The order of the 1s 3ℓ levels of charges −1, −1, +3 with masses 5, 1, ∞

Particles 1, 2 and 3 have charges −1, −1, +3 and masses 5, 1, ∞, and move in continuous space. With ħ = 1,
H = p₁²/10 + p₂²/2 − 3/r₁ − 3/r₂ + 1/r₁₂,
where r₁ and r₂ are measured from particle 3.
Without the repulsion, the third S, the second P° and the lowest D levels coincide, in the shell 1s 3ℓ. The mark ° means odd parity. In all these sectors the continuum starts at E∞ = −22.5, the 1s energy of the pair (1, 3). Prove in which order the levels lie, by enclosing their binding energies B = E∞ − E.

Bounds and intervals are rounded outwards (lower ends down, upper ends up). So are the percentages, which come from the printed intervals.

First-order perturbation theory, which proves no order, starts from B = 0.50000 and raises the energies by these amounts:
level | direct repulsion | B
S | 0.32779 | 0.17221
P° | 0.33328 | 0.16672
D | 0.33333 | 0.16667
It suggests the energy order S < P° < D.

A proof needs an upper bound on one level to fall below a lower bound on another. Bazley's projection replaces 1/r₁₂ by the inverse of the matrix of r₁₂ on j hydrogenic states, which by Cauchy–Schwarz lowers every level. It bounds B for each level and for the next one of its sector:
level | j | B ≤ | next level's B ≤ | exponents of r₁, r₂ in its trial function
S | 13 | 0.2472 | 0.1360 | (15, 0.87) (15, 2.8) (15, 9.2)
P° | 11 | 0.2305 | 0.1290 | (15, 0.87) (15, 3.8) (15, 17)
D | 9 | 0.2237 | 0.1260 | (15, 0.87) (15, 2.3) (15, 5.9)

With ρ the bound on the next level, Temple's inequality E ≥ ⟨H⟩ − σ²/(ρ − ⟨H⟩) turns a function of small variance σ² into a lower bound, and Lehmann's method picks the best one. Rayleigh–Ritz gives the upper bound. The functions are those exponentials times angular factors and polynomials of degree up to Ω in r₁, r₂, r₁₂. Some exponents were tuned beforehand with dozens of terms, which the times leave out. Brackets give the best interval for B so far, Bazley's bound included. A level is refined, up to Ω = 11 or 380 terms, only while its interval overlaps another's, and otherwise keeps its last one.
Ω = 2 (up to 17 terms, 0.09 s): S [0.2085, 0.2472], P° [0.2199, 0.2282], D [0.22218, 0.22229]. Nothing new is decided.
Ω = 3 (up to 43 terms, 0.3 s): S [0.2239, 0.2352], P° [0.22214, 0.22253], D [0.2222233, 0.2222263]. In energy, this puts S below P° and D.
Ω = 4 (up to 90 terms, 0.6 s): P° [0.222253, 0.222278], D [0.22222406, 0.22222433]. In energy, this puts P° below D.

So the energies obey S < P° < D. Between neighbours whose order is proved, B falls by 0.72 to 5.6% from S to P° and 0.012 to 0.025% from P° to D. First order has every proved pair right. Upper bounds on the energies alone would have put, for example, D below P° at Ω = 3.